A sum of squares for free fermions on a graph of five sites and five bonds

The c are fermion operators, and n = c†c. There are N particles. Enclose the lowest eigenvalue E₀ of
  (a) H = n₄ − (3c†₁c₂ + 3c†₁c₃ + 3c†₂c₃ + c†₃c₄ + c†₄c₅ + h.c.); N = 2
  (b) H = n₄ + (c†₁c₂ + c†₁c₃ + c†₂c₃ + c†₃c₄ + c†₄c₅ + h.c.); N = 2

Bounds are rounded outwards (lower ones down, upper ones up). Unless stated otherwise, percentages come from the rounded numbers as printed.

(a) The aim is to write the energy as a constant plus squares A†A, whose means cannot be negative. H is unchanged by complex conjugation and the site permutation (1 2). Average the ground state over the group that these generate, and write ≃ between operators that then have equal means. Then H ≃ n₄ − 6c†₁c₂ − 12c†₁c₃ − 2c†₃c₄ − 2c†₄c₅. Take
  A₁ = 7c₁ − 8c₃ + 2c₄
    A₁†A₁ = 49n₁ + 64n₃ + 4n₄ − (56c†₁c₃ − 14c†₁c₄ + 16c†₃c₄ + h.c.) ≃ 49n₁ + 64n₃ + 4n₄ − 112c†₁c₃ + 28c†₁c₄ − 32c†₃c₄
  A₂ = 4c₁ − 4c₂ − 4c₄ + 3c₅
    A₂†A₂ = 16n₁ + 16n₂ + 16n₄ + 9n₅ − (16c†₁c₂ + 16c†₁c₄ − 12c†₁c₅ − 16c†₂c₄ + 12c†₂c₅ + 12c†₄c₅ + h.c.) ≃ 32n₁ + 16n₄ + 9n₅ − 32c†₁c₂ − 24c†₄c₅
  A₃ = 6c†₁ + 5c†₂ + 6c†₃ + c†₄
    A₃†A₃ = 98 − 36n₁ − 25n₂ − 36n₃ − n₄ − (30c†₁c₂ + 36c†₁c₃ + 6c†₁c₄ + 30c†₂c₃ + 5c†₂c₄ + 6c†₃c₄ + h.c.) ≃ 98 − 61n₁ − 36n₃ − n₄ − 60c†₁c₂ − 132c†₁c₃ − 22c†₁c₄ − 12c†₃c₄
  (Σn − 2) ≃ −2 + 2n₁ + n₃ + n₄ + n₅, whose mean is 0
Let W = 3A₁†A₁ + 6A₂†A₂ + 4A₃†A₃ − 48(Σn − 2), and compare it with the energy term by term:
operator | coefficient in W | in 72H
c†₁c₂ | 6·(−32) + 4·(−60) = −432 | −432
c†₁c₃ | 3·(−112) + 4·(−132) = −864 | −864
c†₃c₄ | 3·(−32) + 4·(−12) = −144 | −144
c†₄c₅ | 6·(−24) = −144 | −144
n₄ | 3·4 + 6·16 + 4·(−1) − 48 = 56 | 72
n₁ | 3·49 + 6·32 + 4·(−61) − 48·2 = −1 | 0
c†₁c₄ | 3·28 + 4·(−22) = −4 | 0
n₃ | 3·64 + 4·(−36) − 48 = 0 | 0
n₅ | 6·9 − 48 = 6 | 0
1 | 4·98 − 48·(−2) = 488 | 0
So 72H ≃ W − 488 + n₁ + 16n₄ − 6n₅ + 4c†₁c₄. As ⟨W⟩ ≥ 0 and products of n's have means in [0, 1] and the other terms in [−½, ½], E₀ ≥ (−488 − 6 − 2)/72 = −62/9 ≥ −6.8889.

For an upper bound, take the state (unnormalized; a ket lists its sites' occupations, and its own creation operators stand in the order of those sites):
  |10100⟩ + 4|10010⟩ + 6|10001⟩ + |01100⟩ + 4|01010⟩ + 6|01001⟩ + 4|00110⟩ + 6|00101⟩ + |00011⟩ on sites 1, 2, 3, 4 and 5, with ⟨c†₁c₂⟩ = 1/3, ⟨c†₁c₃⟩ = ⟨c†₂c₃⟩ = 52/159, ⟨c†₃c₄⟩ = 14/159, ⟨c†₄c₅⟩ = 24/53, ⟨n₄⟩ = 49/159
This gives −6·(1/3) − 12·(52/159) − 2·(14/159) − 2·(24/53) = −1114/159 from the hopping and 49/159 from the site terms. So ⟨H⟩ = −355/53 ≤ −6.6981.

Hence −6.8889 ≤ E₀ ≤ −6.6981, a gap of 2.7% of the energy that the trial state gains by hopping (7.006). Numerically (uncertified) E₀ ≈ −6.7015, so the lower bound has 98% of the slack. Of the unrounded lower bound's slack in the ground state, in shares rounded to add up, the squares in turn hold 5%, 9%, 19%, and the leftover terms 67%.

(b) Average as before. Then H ≃ n₄ + 2c†₁c₂ + 4c†₁c₃ + 2c†₃c₄ + 2c†₄c₅. Take
  A₁ = 2c₃ + 5c₄ + 3c₅
    A₁†A₁ = 4n₃ + 25n₄ + 9n₅ + (10c†₃c₄ + 6c†₃c₅ + 15c†₄c₅ + h.c.) ≃ 4n₃ + 25n₄ + 9n₅ + 20c†₃c₄ + 12c†₃c₅ + 30c†₄c₅
  A₂ = 6c₁ + 6c₂ + 6c₃ + c₄ − c₅
    A₂†A₂ = 36n₁ + 36n₂ + 36n₃ + n₄ + n₅ + (36c†₁c₂ + 36c†₁c₃ + 6c†₁c₄ − 6c†₁c₅ + 36c†₂c₃ + 6c†₂c₄ − 6c†₂c₅ + 6c†₃c₄ − 6c†₃c₅ − c†₄c₅ + h.c.) ≃ 72n₁ + 36n₃ + n₄ + n₅ + 72c†₁c₂ + 144c†₁c₃ + 24c†₁c₄ − 24c†₁c₅ + 12c†₃c₄ − 12c†₃c₅ − 2c†₄c₅
  A₃ = 2c†₂ − 2c†₃ + c†₄ − c†₅
    A₃†A₃ = 10 − 4n₂ − 4n₃ − n₄ − n₅ + (4c†₂c₃ − 2c†₂c₄ + 2c†₂c₅ + 2c†₃c₄ − 2c†₃c₅ + c†₄c₅ + h.c.) ≃ 10 − 4n₁ − 4n₃ − n₄ − n₅ + 8c†₁c₃ − 4c†₁c₄ + 4c†₁c₅ + 4c†₃c₄ − 4c†₃c₅ + 2c†₄c₅
  (Σn − 2) ≃ −2 + 2n₁ + n₃ + n₄ + n₅, whose mean is 0
Let W = 3A₁†A₁ + A₂†A₂ + 6A₃†A₃ − 24(Σn − 2):
operator | in W | in 48H
c†₁c₂ | 72 | 96
c†₁c₃ | 144 + 6·8 = 192 | 192
c†₃c₄ | 3·20 + 12 + 6·4 = 96 | 96
c†₄c₅ | 3·30 − 2 + 6·2 = 100 | 96
n₄ | 3·25 + 1 + 6·(−1) − 24 = 46 | 48
n₃ | 3·4 + 36 + 6·(−4) − 24 = 0 | 0
c†₃c₅ | 3·12 − 12 + 6·(−4) = 0 | 0
n₅ | 3·9 + 1 + 6·(−1) − 24 = −2 | 0
n₁ | 72 + 6·(−4) − 24·2 = 0 | 0
c†₁c₄ | 24 + 6·(−4) = 0 | 0
c†₁c₅ | −24 + 6·4 = 0 | 0
1 | 6·10 − 24·(−2) = 108 | 0
So 48H ≃ W − 108 + 2n₄ + 2n₅ + 24c†₁c₂ − 4c†₄c₅. Thus E₀ ≥ (−108 − 12 − 2)/48 = −61/24 ≥ −2.5417.

For an upper bound, take the state:
  4|11000⟩ − 5|10100⟩ + 3|10010⟩ − 2|10001⟩ + 5|01100⟩ − 3|01010⟩ + 2|01001⟩ on sites 1, 2, 3, 4 and 5, with ⟨c†₁c₂⟩ = −19/46, ⟨c†₁c₃⟩ = ⟨c†₂c₃⟩ = −5/23, ⟨c†₃c₄⟩ = −15/46, ⟨c†₄c₅⟩ = −3/23, ⟨n₄⟩ = 9/46
This gives 2·(−19/46) + 4·(−5/23) + 2·(−15/46) + 2·(−3/23) = −60/23 from the hopping and 9/46 from the site terms. So ⟨H⟩ = −111/46 ≤ −2.4130.

Hence −2.5417 ≤ E₀ ≤ −2.4130, a gap of 4.9% of the energy that the trial state gains by hopping (2.609). Numerically E₀ ≈ −2.4142, so the lower bound has over 99% of the slack. The squares hold 3%, under 1%, 11%, and the leftover terms 86%.